A separable force with a repulsive part

(a) An s wave u(r), with u(0) = 0, has the energy ∫u′² − g(∫Au)² + h(∫Bu)², where A = e^(−r/2), B = e^(−2r), g = 4 and h = 6. Enclose its lowest energy E₀.
(b) As in (a), with h = 48.

Bounds are rounded outwards (lower ones down, upper ones up), and the test's values are rounded towards 1. Gaps and percentages come from the rounded numbers as printed.

(a) Dropping both positive terms, E₀ ≥ −g∫A² = −4(1) = −4. To keep the kinetic energy, let [·, ·] be the form of the inverse of κ² − d²/dr², so that [e^(−ar), e^(−br)] = 1/((a + b)(a + κ)(b + κ)). By Cauchy–Schwarz, E₀ ≥ −κ² exactly when g([A, A] − [A, B]²/(1/h + [B, B])) ≤ 1.

Without the repulsion, κ = 5/3 passes, as g[A, A] = 4(36/169) = 144/169 ≤ 1. So E₀ ≥ −25/9.

At κ = 3/2, [A, A] = 1/4, [A, B] = 2/35 and [B, B] = 1/49. The test gives 4(1/4 − (2/35)²/(55/294)) ≤ 0.931, so E₀ ≥ −9/4.

At κ = 4/3, [A, A] = 36/121, [A, B] = 18/275 and [B, B] = 9/400. The test gives 4(36/121 − (18/275)²/(227/1200)) ≥ 1.099, so E₀ < −16/9.

So −2.25 ≤ E₀ ≤ −1.77, a gap of 24% of the binding energy. Numerically (uncertified) E₀ ≈ −2.034. On the same scale the lower bounds −4.00, −2.78 and −2.25 miss it by 97%, 37% and 11%, and the upper by 13%.

(b) Dropping both positive terms, E₀ ≥ −g∫A² = −4(1) = −4.

Without the repulsion, κ = 5/3 passes, as g[A, A] = 4(36/169) = 144/169 ≤ 1. So E₀ ≥ −25/9.

At κ = 7/6, [A, A] = 9/25, [A, B] = 36/475 and [B, B] = 9/361. The test gives 4(9/25 − (36/475)²/(793/17328)) ≤ 0.938, so E₀ ≥ −49/36.

At κ = 11/10, [A, A] = 25/64, [A, B] = 5/62 and [B, B] = 25/961. The test gives 4(25/64 − (5/62)²/(2161/46128)) ≥ 1.0072, so E₀ < −121/100.

So −1.362 ≤ E₀ ≤ −1.210, a gap of 12% of the binding energy. Numerically (uncertified) E₀ ≈ −1.2245. On the same scale the lower bounds −4.000, −2.778 and −1.362 miss it by 227%, 127% and 11%, and the upper by 1.2%.